Delsarte–Yudin and Cohn–Woo three-point bounds for 31 axes on ℝP⁴ with the exponential repulsion exp(−5r)

N = 31 undirected axes in ℝ⁵ act as classical particles. Two at an angle θ have the distance r = sin θ. The energy E sums exp(−5r) over all 465 pairs, and E₀ is its minimum.

Bounds are rounded outwards (lower ones down, upper ones up). The percentages that pairs and triples leave or close come from the printed bounds.

Write exp(−5r) as f(t), with t = cos²θ. The zonal polynomials of ℝP⁴ are P₁ = (5t − 1)/4, P₂ = (21t² − 14t + 1)/8, P₃ = (429t³ − 495t² + 135t − 5)/64, P₄ = (2431t⁴ − 4004t³ + 2002t² − 308t + 7)/128, … By the addition theorem, each structure factor S_k = 1 + (2/31) Σ_pairs P_k(t) is a sum of squares. For h = Σ c_k P_k,
E = 480.5 c₀ − 15.5 h(1) + Σ_pairs (f − h) + 15.5 Σ_(k≥1) c_k S_k,
so E₀ ≥ 480.5 c₀ − 15.5 h(1) if h ≤ f and c₁, c₂, … ≥ 0.

Where should h touch f? The uniform moments are ⟨t^j⟩ = 1/5, 3/35, 1/21, … If S₁ to S_m vanished, a particle's 30 partners would have Σ t^j = 31⟨t^j⟩ − 1 = 26/5, 58/35, 10/21, … up to j = m. Rule m, the Gauss or Radau quadrature for these sums, puts w partners at each root t of a polynomial. As f's derivatives are nonnegative, its Hermite interpolant there is an h ≤ f. Each has c_k ≥ 0, and proves E₀ ≥ 15.5 Σ w f. The last column is the rule's own 1 + Σ w P_(m+1)(t), which no real configuration can make negative. All entries are calculated from the unrounded t and w.
m | polynomial | t (w) | f(t) | lower bound | S_(m+1)
1 | 75t − 13 | 0.173 (30) | 0.01061 | 4.933 | −2.0
2 | t(91t − 29) | 0 (13.68), 0.319 (16.32) | 0.006738, 0.01613 | 5.5084 | 0.35
At m = 3, 84t² − 21t − 1 has a root outside (0, 1). Rule 2 has S₄ = 2.7, S₅ = −0.30, S₆ = 1.3, S₇ = 1.2, S₈ = 1.1. Imposing S_k ≥ 0 up to k = 14 gives 5.5194.

For an explicit h of degree 2, round the nodes to 0, 0.3, 0.3 (doubled where h is tangent). Calculated unrounded and shown to 6 decimals, f's divided differences are
order 0: 0.006738, 0.015248, 0.015248
order 1: 0.028367, 0.045562
order 2: 0.057317
h = 0.006738 + 0.028367t + 0.057317t(t − 0.3)
= 0.006738 + 0.011172t + 0.057317t²
= 0.013885 + 0.039507 P₁ + 0.021835 P₂.
Here f − h = t(t − 0.3)² f⁽³⁾(ξ)/6 ≥ 0, h(1) = 0.075227 and E₀ ≥ 5.505.

Could real particles follow rule 2? Call its shells A, B. The polynomials ℓ_a = Σ ℓ_ak P_k that are 1 on shell a and 0 on the others are 0.3724 − 2.5103 P₁, 0.6276 + 2.5103 P₁. Sums of their products would be uniform averages, so a pair in shell c, at t, would carry 31 Σ ℓ_ak ℓ_bk P_k(t)/n_k − ℓ_a(1)δ_bc − ℓ_b(1)δ_ac triangles with the other sides a and b, where n_k = 1, 14 counts harmonics. The table uses the unrounded t and ℓ.
ab on c | Gram determinant (best signs) | count
AA on A | 1 | 5.087
AB on A | 0.681 | 7.596
BB on A | 0.363 | 8.721
AA on B | 0.681 | 6.37
AB on B | 0.363 | 7.313
BB on B | 0.404 | 8.004
The counts aren't all integers.

For three distinct particles x, y, z let u = x·y, v = x·z, p = y·z − uv and q = (1 − u²)(1 − v²). The zonal polynomials of the azimuths about x become Q₀ = 1, Q₁ = p, Q₂ = (4p² − q)/3, Q₃ = 2p³ − pq, Q₄ = (16p⁴ − 12p²q + q²)/5, Q₅ = (16p⁵ − 16p³q + 3pq²)/3, … Averaged over triples, for i, j of the parity of k, M_k[i, j] = 29⟨u^i v^j Q_k⟩ + ⟨u^(i+j) (1 − u²)^k⟩ is positive semidefinite, by the same addition theorem, and the Gram determinant requires q ≥ p². A semidefinite program adds this up to total degree D, and interval arithmetic verifies its bound (D = 24 lost precision and is left out).
D | moments | nearest shells t (w) with w > 0.06, uncertified | lower bound | seconds
8 | 14 | 0.01 (14.3), 0.33 (15.7) | no gain | 0.3
12 | 33 | 0 (6.9), 0.02 (7.5), 0.33 (15.6) | 5.5202 | 0.5
16 | 63 | 0.0001 (10.1), 0.04 (4.2), 0.15 (1.2), 0.33 (14.6) | 5.5318 | 1.8
20 | 107 | 9×10⁻⁵ (10.3), 0.02 (2.3), 0.1 (2.8), 0.32 (6.1), 0.34 (8.5) | 5.5338 | 8.6

The best of 1000 numerical descents has, numerically, 8 kinds of site, with t from 0 to 0.434. Its verified energy gives 5.5338 ≤ E₀ ≤ 5.5665. Random positions average 8.097, so the correlation energy (the amount that the upper bound saves) is 2.531. Pairs alone leave 1.9% of the correlation energy. Triples close 0% of that at D = 8, 1.7% at D = 12, 26.3% at D = 16 and 30.6% at D = 20, leaving 1.3%.

At D = 16 the gain over pairs (uncertified) falls to 79% without q ≥ p², 93% without M₀, 35% without M₁, 37% without M₂, 28% without M₃, 52% without M₄ and 68% without M₅. These tests don't cover the other constraints. At D = 20, S₁ to S₆ are 0.00015, 0.0055, 0.48, 2.4, 0.14, 0.97 in the relaxed optimum and 0.00099, 0.019, 0.58, 2.2, 0.32, 1.0 in the trial. On the trial, the certificate's slack comes from penalized triangles (26%), M₂ (23%), M₄ (17%), M₅ (14%), M₃ (12%) and smaller terms (8%). No pair's slack can exceed the gap, so interval bounds on it show that a ground state has every r ≥ 0.2.